Proving the ground-state spin of a hexagonal bipyramid as a site energy varies

The eight sites have one orbital each, and the 18 bonds are 1–2–…–7, 1–6, 1–7, 1–8, 2–7, 2–8, 3–7, 3–8, 4–7, 4–8, 5–7, 5–8 and 6–8. The Hamiltonian is H = −t Σ hᵢⱼ + Σ εᵢnᵢ + U Σ nᵢ↑nᵢ↓, where hᵢⱼ = Σσ (c†ᵢσ cⱼσ + h.c.) hops along a bond. Here t = 1 and U = 12, so energies are in units of t. The site energy εᵢ is −1 on sites 1, 2, 3, 4, 5 and 6, and 0 elsewhere.

Let H(λ) be this Hamiltonian with the energy of sites 1, 2, 3 and 4 lowered by λ. E(S) is the finite model's lowest energy with four electrons and total spin S. Which spin is lowest at each point of 1.5 ≤ λ ≤ 4?

Lower bounds are rounded down, intervals where the spin is proved are rounded inwards, and those that contain a crossing outwards. Percentages come from the printed intervals.

Values on a grid prove nothing in between, but each E is a minimum of functions linear in λ, and so is concave. It therefore lies above the chord through any two lower bounds, between their points, and below the straight line ⟨H(λ)⟩ of any one trial state, whose slope is that state's occupation of the shifted sites, with a minus sign. The lower bounds below come from verified Cholesky factorizations (the numbers of multiplets are 336 for S = 0 and 378 for S = 1; 0.5 s in all), and the lines from the lowest state at each point, rounded upwards.

λ | E(0) ≥ | line above E(0) | E(1) ≥ | line above E(1) | other spins ≥
1.5 | −15.9457 | −11.655 − 2.8604λ | −16.2123 | −12.2818 − 2.6202λ | −13.3750
2.5 | −18.9513 | −11.1173 − 3.1335λ | −18.9666 | −11.737 − 2.8917λ | −16.5667
2.58 | −19.2027 | −11.0713 − 3.1516λ | −19.1989 | −11.6798 − 2.9143λ | −16.8379
3 | −20.5455 | −10.823 − 3.2407λ | −20.4478 | −11.3479 − 3.0332λ | −18.2867
4 | −23.8793 | −10.201 − 3.4195λ | −23.6189 | −10.409 − 3.3024λ | −21.8696

The lines above E(0) from λ = 3 and 4 meet at λ ≈ 3.47875, at a height of −22.0966. The nearest rival chord, under E(1), is at −21.9660 there and clears both ends too, so S = 0 on that whole interval. Between λ = 2.5 and 2.58, the chord under E(0) minus the line −11.737 − 2.8917λ above E(1) goes from 0.01495 to −0.005114, which gives S = 1 from 2.5 up to 2.559. Between λ = 2.58 and 2.5, the chord under E(1) minus the line −11.0713 − 3.1516λ above E(0) goes from 0.003528 to −0.0163, which gives S = 0 from 2.58 down to 2.5658. The points were chosen one at a time, each near the middle of a long stretch that was still open. Using every interval's chords and the lines from its two ends, they decide this much:

point added | proved | share of the range left open
1.5 and 4 | S = 1 on (1.5, 1.98); S = 0 on (3.44, 4) | 58%
3 | S = 1 on (1.5, 2.09); S = 0 on (2.77, 4) | 27%
2.5 | S = 1 on (1.5, 2.55); S = 0 on (2.591, 4) | 1.6%
2.58 | S = 1 on (1.5, 2.5624); S = 0 on (2.5658, 4) | 0.14%

The triplet and the singlet cross somewhere in 2.5624 ≤ λ ≤ 2.5658. At λ = 2.58 their lines' slopes are −2.9143 and −3.1516, so raising λ favours the singlet.